Moment bounds for a square of two-orbital ions with 11 electrons

The cluster has eight orbitals and 11 electrons, with model parameters in eV:
- ions A, B, C and D: orbitals a and b at ε = 0; U = 2, J = 0.3
Each atom has Σ εᵢnᵢ + U Σ nᵢ↑nᵢ↓, plus Kanamori's (U − 5J/2)nᵢnⱼ − 2J Sᵢ·Sⱼ + J(c†ᵢ↑c†ᵢ↓cⱼ↓cⱼ↑ + h.c.) for each pair of its orbitals. The hopping −t Σσ (c†ᵢσ cⱼσ + h.c.) has t = 1 for A(a)–B(a), B(a)–C(a), C(a)–D(a) and A(a)–D(a).

E(S) is this finite model's lowest energy with total spin S, measured from 14.6 eV, the rounded minimum without hopping. Do high-degree operators on single atoms or bilinears between atoms give the better lower bound?

Bounds are rounded outwards (lower ones down, upper ones up, after a tiny safety margin that can shift even round values). Gaps and percentages come from the printed numbers.

Writing n(s) for n electrons with spin s, the interacting atoms have these lowest energies at and near their fillings:
- A, B, C and D: 1(1/2) at 0; 2(0) at 1.7; 2(1) at 1.1; 3(1/2) at 4.5; 4(0) at 9

Without hopping, a lowest state has 2(1) on A, 3(1/2) on B, 3(1/2) on C and 3(1/2) on D, at 1.1 + 4.5 + 4.5 + 4.5. With it, numerical eigenvectors give E(1/2) ≤ −3.1043, E(3/2) ≤ −3.0721 and E(5/2) ≤ −1.9999. For certified lower bounds we minimize ⟨H⟩ over symmetric moments that make ⟨X†Y⟩ positive semidefinite for X and Y in one list for the whole cluster, in a state annihilated by Σnᵢ − 11, by the total Sᶻ − S and S⁺, and by operators that lead to an impossible sector. The list always has 1, c, c† and the bilinears within each atom.

One route adds the bilinears between atoms, which gives the D, Q and G conditions. The other makes each interacting atom's density matrix positive, and adds the spin-½ parts of its cubic operators c†cc and quintic ones c†c†ccc, with adjoints, in which just one orbital, a hopping one, appears an odd number of times. For example, with A's orbitals numbered in order, the commutator of c₁↑ with that atom's energy is 2n₁↓c₁↑ + 1.1n₂↑c₁↑ + 1.4n₂↓c₁↑ − 0.3S⁻₂c₁↓ + 0.3c†₁↓c₂↓c₂↑. Spin dressing adds Sᶻc↑ + S⁻c↓, with an ion's spin and another atom's hopping electron.

constraints | moments for each S | seconds | E(1/2) ≥ | E(3/2) ≥ | E(5/2) ≥ | gap/|E(1/2)|
atomic density matrices | 53, 53, 53 | 0.3 | −4.001 | −4.001 | −2.0001 | 29%
those + cubic | 109, 109, 109 | 0.7 | −3.486 | −3.340 | −2.0001 | 12%
those + cubic + quintic | 229, 229, 229 | 1.4 | −3.382 | −3.253 | −2.0001 | 8.9%
DQG | 101, 101, 101 | 0.7 | −3.285 | −3.1600 | −2.0001 | 5.8%
DQG + atomic density matrices | 106, 106, 106 | 1.3 | −3.285 | −3.1600 | −2.0001 | 5.8%
both routes | 266, 266, 266 | 2.3 | −3.232 | −3.1466 | −2.0001 | 4.1%
both + spin dressing | 370, 370, 370 | 4.4 | −3.221 | −3.1417 | −2.0001 | 3.8%

For the doublet, which hopping takes down to −3.10 eV, the atomic route leaves 1.5 times the gap that DQG does. The trial states put the quartet 32.2 meV above the doublet, but the best bracket on E(3/2) is 69.6 meV wide, so the table doesn't prove that order. These are some uncertified optimal moments for S = 1/2, each rounded on its own, where a hop is Σσ (c†c + h.c.).

mean of | first row | with cubic | DQG | last row | trial state, symmetrized
electrons in A(a) | 1.333 | 1.290 | 1.423 | 1.386 | 1.252
electrons in A(b) | 1.417 | 1.460 | 1.327 | 1.364 | 1.498
spin squared on A | 1.062 | 0.952 | 0.964 | 0.911 | 0.838
hop A(a)–B(a) | 1.000 | 0.964 | 0.918 | 0.923 | 0.951
spin product of A and B | −0.292 | −0.255 | −0.345 | −0.228 | −0.409

Scaling every hopping changes the comparison as follows, leaving out S = 5/2 (within 1 meV throughout).

S | factor | E(S) ≤ | with cubic | gap | DQG | gap
1/2 | 0.25 | −0.5167 | −0.740 | 43% | −0.805 | 56%
1/2 | 0.5 | −1.2912 | −1.606 | 24% | −1.539 | 19%
1/2 | 2 | −6.9934 | −7.413 | 6.0% | −7.0852 | 1.3%
1/2 | 4 | −14.9264 | −15.375 | 3.0% | −14.9685 | 0.28%
3/2 | 0.25 | −0.5241 | −0.720 | 37% | −0.740 | 41%
3/2 | 0.5 | −1.2874 | −1.543 | 20% | −1.419 | 10%
3/2 | 2 | −6.9706 | −7.169 | 2.8% | −6.9960 | 0.36%
3/2 | 4 | −14.9137 | −15.055 | 0.95% | −14.9221 | 0.056%